Inner projections for two charged anyons with statistics parameter 1/3 in a trap

Two anyons in a plane gain the phase exp(iπα), α = 1/3, on exchange, and their wavefunction vanishes at contact. They have H = ½(p₁² + p₂² + r₁² + r₂²) + V in oscillator units, with V = 1/r at distance r. E is the second level with relative angular momentum −2 + α and an unexcited centre of mass.

Bounds are rounded outwards (lower ones down, upper ones up). Gaps come from the printed numbers.

Write the state as f(r) times the free r^(5/3) exp(−r²/4). On f, H = 11/3 + K + V, and means ⟨…⟩ have the weight r^(13/3) exp(−r²/2). Here Krᵏ = k rᵏ − k(k + 10/3) rᵏ⁻², so Kr = −(13/3)/r + r and Kr² = −32/3 + 2r². Its levels are 0, 2, 4, 6, … ⟨Krᵏ⟩ = 0 and ⟨r⟩ = μ = √2 Γ(19/6)/Γ(8/3) ≈ 2.204228 give ⟨r⁻¹⟩ = (3/13)μ, ⟨r²⟩ = 16/3, ⟨r³⟩ = (19/3)μ, ⟨r⁴⟩ = 352/9 and ⟨r⁵⟩ = (475/9)μ.

Schwarz's inequality gives V ≥ |g⟩⟨g|/⟨g²/V⟩ for any g. Choosing g = (K − ε)f makes this weaker repulsion solvable: it lifts as many of K's levels above ε as the quadratic form G = ⟨fg⟩ + ⟨g²/V⟩ has negative directions. Try f = 1 − (3/16)r², with Kf = 2 − (3/8)r² and 1/V = r:
⟨f²⟩ = ⟨1 − (3/8)r² + (9/256)r⁴⟩ = 1 − 2 + 11/8 = 3/8
⟨rf²⟩ = ⟨r − (3/8)r³ + (9/256)r⁵⟩ = μ − (19/8)μ + (475/256)μ = (123/256)μ.
So G ≈ 1.0591(ε − 2)² − 0.37500(ε − 2), negative from 2.000 to 2.354. Hence E − 11/3 ≥ 2.354.

At ε = 2.443, one of two levels must be lifted:
f = 1 + 0.515r − 0.388r²
g ≈ −2.23167/r + 1.69567 − 0.743145r + 0.171884r² (used unrounded)
⟨fg⟩ ≈ ⟨−2.2316667/r + 0.54635833 + 0.99601r − 0.86875434r² + 0.37686052r³ − 0.066690992r⁴⟩ ≈ −0.37409
⟨g²/V⟩ ≈ ⟨4.9803361/r − 7.5683256 + 6.1921893r − 3.287428r² + 1.1351804r³ − 0.25546947r⁴ + 0.029544109r⁵⟩ ≈ 0.37360.
G ≈ −0.00049 < 0, so E − 11/3 ≥ 2.443. Bazley's projection on 2, 3, 4, 8 and 16 of K's eigenfunctions gives 2.389, 2.429, 2.440, 2.4496 and 2.45166.

Building f from the first n of 1, r, r², …, with Rayleigh–Ritz in the same, encloses E − 11/3. Gaps are relative to V's shift of this level, about 0.452.
n | lower | upper | gap | time
3 | 2.4436 | 2.4534 | 2.2% | 10 ms
4 | 2.452187 | 2.452248 | 0.013% | 10 ms
6 | 2.452243304 | 2.452243350 | 1.0×10⁻⁵% | 20 ms
So 6.118909970 ≤ E ≤ 6.118910017.